Temple's inequality by Wick ordering in two dimensions

(a) A particle in two dimensions has H = −∇² + V with V = x⁴/2 − x²y²/2 + y⁴/5 + 4x² (ħ²/2m = 1). E₀ is its lowest energy. Enclose E₀ from the mean and variance of H in a Gaussian.
(b) As in (a), with V = x⁴/2 − x²y²/2 + y⁴/5 + 4x² + 4y².

Bounds are rounded outwards (lower ones down, upper ones up), and energy variances are rounded up. Gaps and percentages come from the rounded numbers as printed.

(a) The ground state is unchanged by every reversal of coordinates that keeps V; let E₁ be the next such level. With V₀ = 9x²/4 + y²,
  V − V₀ = (1/2)(x² − y²/2 + 5/4)² + (3/40)(y² − 5/2)² + x²/2 − 5/4
V₀'s first such excited state is the one that grows as y² times its Gaussian, at 3/2 + 1 + 2 + 2 = 13/2, so E₁ ≥ 13/2 − 5/4 = 21/4 = ρ. If E₁ ≥ ρ, then (H − E₀)(H − ρ) ≥ 0, so a state of mean energy η < ρ and variance σ² gives Temple's bounds η − σ²/(ρ − η) ≤ E₀ ≤ η.

If a Gaussian φ² gives x the variance α, the Wick powers :x²: = x² − α, :x³: = x³ − 3αx and :x⁴: = x⁴ − 6αx² + 3α² are orthogonal, with ⟨(:xⁿ:)²⟩ = n!αⁿ. Mixed powers are their products. In them, the constant term of Hφ/φ is η and the rest gives σ².

Take φ = e^(−x² − y²/2), with variances (1/4, 1/2). Then
  Hφ/φ = x⁴/2 − x²y²/2 + y⁴/5 − y² + 3
    = (1/2):x⁴: − (1/2):x²y²: + (1/5):y⁴: + (1/2):x²: − (21/40):y²: + 429/160
  σ² = (1/2)²(3/32) + (1/2)²(1/16) + (1/5)²(3/2) + (1/2)²(1/8) + (21/40)²(1/2) ≤ 0.269
with 51% of that from :y²:. So η = 429/160 and E₀ ≥ 429/160 − 0.269/(21/4 − 429/160) > 2.576.

Take φ = e^(−21x²/20 − 9y²/20), with variances (5/21, 5/9). Then
  Hφ/φ = x⁴/2 − x²y²/2 + y⁴/5 − 41x²/100 − 81y²/100 + 3
    = (1/2):x⁴: − (1/2):x²y²: + (1/5):y⁴: + (167/6300):x²: − (551/2100):y²: + 781/294
  σ² = (1/2)²(5000/64827) + (1/2)²(2500/35721) + (1/5)²(5000/2187) + (167/6300)²(50/441) + (551/2100)²(50/81) ≤ 0.171
with 53% of that from :y⁴:. So η = 781/294 and E₀ ≥ 781/294 − 0.171/(21/4 − 781/294) > 2.590.

So 2.590 ≤ E₀ ≤ 2.657, a gap of 2.5% of the zero-point energy. Numerically (uncertified) E₀ ≈ 2.6284. On the same scale the lower bounds 2.576 and 2.590 miss it by 2.0% and 1.5%, and the upper bounds 2.682 and 2.657 by 2.0% and 1.1%.

(b) With V₀ = 4x² + 4y²,
  V − V₀ = (1/2)(x² − y²/2)² + 3y⁴/40
V₀'s first such excited state is the one that grows as x² times its Gaussian, at 2 + 2 + 4 + 4 = 12, so E₁ ≥ 12 = ρ.

Take φ = e^(−x² − y²), with variances (1/4, 1/4). Then
  Hφ/φ = x⁴/2 − x²y²/2 + y⁴/5 + 4
    = (1/2):x⁴: − (1/2):x²y²: + (1/5):y⁴: + (5/8):x²: + (7/40):y²: + 41/10
  σ² = (1/2)²(3/32) + (1/2)²(1/64) + (1/5)²(3/32) + (5/8)²(1/8) + (7/40)²(1/8) ≤ 0.0838
with 58% of that from :x²:. So η = 41/10 and E₀ ≥ 41/10 − 0.0838/(12 − 41/10) > 4.0893.

So 4.0893 ≤ E₀ ≤ 4.1000, a gap of 0.26% of the zero-point energy. Numerically (uncertified) E₀ ≈ 4.09293. On the same scale the lower bound misses it by 0.089%, and the upper by 0.17%.